Freezing one spin at a time: a lower bound for an 11-site piece of the square lattice in the Hubbard model

The sites, with one orbital each, lie on a square grid:

 1   2   3
 4   5   6
 7   8   9  10
        11

The 14 nearest-neighbour bonds are 1–2–3, 4–5–6, 7–8–9–10, 1–4, 2–5, 3–6, 4–7, 5–8, 6–9 and 9–11. The Hamiltonian is H = −t Σ hᵢⱼ + Σ εᵢnᵢ + U Σ nᵢ↑nᵢ↓, where hᵢⱼ = Σσ (c†ᵢσ cⱼσ + h.c.) hops along a bond. Here t = 1 and U = 4, so energies are in units of t. The site energy εᵢ is 2 on sites 2 and 4, and 0 elsewhere.

We bound E₀, the lowest energy of this finite lattice model with eight electrons, from below using only 11×11 matrices.

Bounds are rounded outwards (lower ones down, upper ones up), unless marked “about”. Gaps and percentages come from the printed numbers.

The one-electron levels are −2.650, −1.430, −1.170, −0.515, 0 (twice), 0.689, 0.781, 2.147, 2.481 and 3.667, so eight free electrons close a shell below a gap of 0.515. Minimizing the one-body part and the interaction separately gives about −11.53. From above, the best determinant found, with Sᶻ = 1, gives −6.499 and a Lanczos vector of spin 1 over 108,900 determinants gives E₀ ≤ −7.535, a correlation energy of 1.036.

Every multiplet has a state with four electrons of each spin. Write H = H↑ + H↓, where H↑ has the up spins' one-body terms and half of the interaction. The down electrons don't move in H↑ (a Falicov–Kimball model), so its minimum is found by freezing them on four sites, raising those by 2, and filling the lowest four levels. H↓ has the same minimum. There are 330 patterns, in 137 symmetry classes, and all were bounded in interval arithmetic in <0.01 s. These are the lowest eight and the highest two. A bond is cut if just one of its ends holds a frozen electron.

frozen on | equivalent patterns | bonds cut | moving electrons there | energy ≥
{2, 3, 4, 10} | 4 | 7 | 0.27 | −4.7464
{2, 4, 10, 11} | 1 | 8 | 0.33 | −4.7062
{2, 4, 5, 10} | 2 | 7 | 0.31 | −4.6753
{1, 2, 4, 10} | 2 | 5 | 0.15 | −4.6614
{2, 3, 10, 11} | 2 | 5 | 0.30 | −4.5980
{3, 4, 10, 11} | 2 | 7 | 0.31 | −4.5866
{2, 5, 10, 11} | 2 | 7 | 0.33 | −4.5232
{1, 2, 3, 4} | 2 | 4 | 0.16 | −4.5168
{1, 6, 8, 9} | 1 | 8 | not unique | −3.3807
{3, 5, 6, 9} | 2 | 7 | 0.48 | −3.3359

With {2, 3, 4, 10} frozen, the filled levels are −2.481, −1.100, −0.810 and −0.356, and the next is 0.376. Before rounding, the filled levels add up to the table's first energy, so E₀ ≥ 2×(−4.7464) = −9.4928. That closes 51% of the distance from −11.53 to the upper bound and leaves 189% of the correlation energy.

Nothing yet makes the frozen and the moving electrons share one density, as the two spins do at Sᶻ = 0 in any multiplet. Adding Σ wᵢ(nᵢ↑ − nᵢ↓) to H↑ and subtracting it from H↓ leaves H unchanged, and keeps the halves mirror images. A moving electron now pays wᵢ and a frozen one −wᵢ. The table gives mean densities per spin and site for the pattern above, each rounded on its own, and tuned values of w, with w₁ = 0.

equivalent sites | frozen | moving | trial state | w
1 | 0 | 0.85 | 0.42 | 0
2, 4 | 1 | 0.08 | 0.17 | −0.34
3, 7 | 1/2 | 0.27 | 0.38 | −0.06
5 | 0 | 0.47 | 0.35 | −0.03
6, 8 | 0 | 0.49 | 0.38 | 0
9 | 0 | 0.54 | 0.44 | 0.11
10, 11 | 1/2 | 0.23 | 0.47 | −0.14

lowest patterns now | bonds cut | filled levels' sum ≥ | Σw over the pattern | energy ≥
{1, 4, 6, 7} | 6 | −4.4371 | −0.4 | −4.0371
{3, 6, 8, 10} | 7 | −4.2344 | −0.2 | −4.0344
{1, 6, 8, 10} | 9 | −4.1730 | −0.14 | −4.0330
{6, 7, 9, 10} | 6 | −4.1229 | −0.09 | −4.0329
{1, 6, 10, 11} | 7 | −4.3119 | −0.28 | −4.0319
{4, 6, 7, 10} | 7 | −4.5708 | −0.54 | −4.0308

So E₀ ≥ 2×(−4.0371) = −8.0742, and the gap shrinks by 72%, to 52% of the correlation energy. For other U and electron numbers N the same steps give:

U | N | a lowest pattern at w = 0 | bonds cut | E₀ ≥ | with tuned w | E₀ ≤ (determinant)
−4 | 8 | {3, 5, 7, 9} | 12 | −22.372 | −21.877 | −20.702
0.5 | 8 | {2, 4, 10, 11} | 8 | −11.146 | −10.739 | −10.680
2 | 8 | {2, 4, 10, 11} | 8 | −10.230 | −9.150 | −8.463
8 | 8 | {1, 2, 4, 10} | 5 | −8.938 | −7.056 | −4.994
16 | 8 | {1, 2, 4, 10} | 5 | −8.632 | −6.420 | −4.334
4 | 2 | {1} | 2 | −5.265 | −4.962 | −4.728
4 | 4 | {2, 3} | 3 | −7.839 | −7.361 | −6.678
4 | 6 | {1, 2, 4} | 4 | −9.738 | −8.515 | −7.277
4 | 10 | {2, 4, 6, 10, 11} | 11 | −8.215 | −6.237 | −4.303
4 | 12 | {2, 4, 6, 8, 9, 10} | 11 | −4.046 | −0.964 | 0.990
4 | 14 | {2, 3, 4, 6, 7, 8, 9} | 8 | 3.317 | 6.270 | 8.019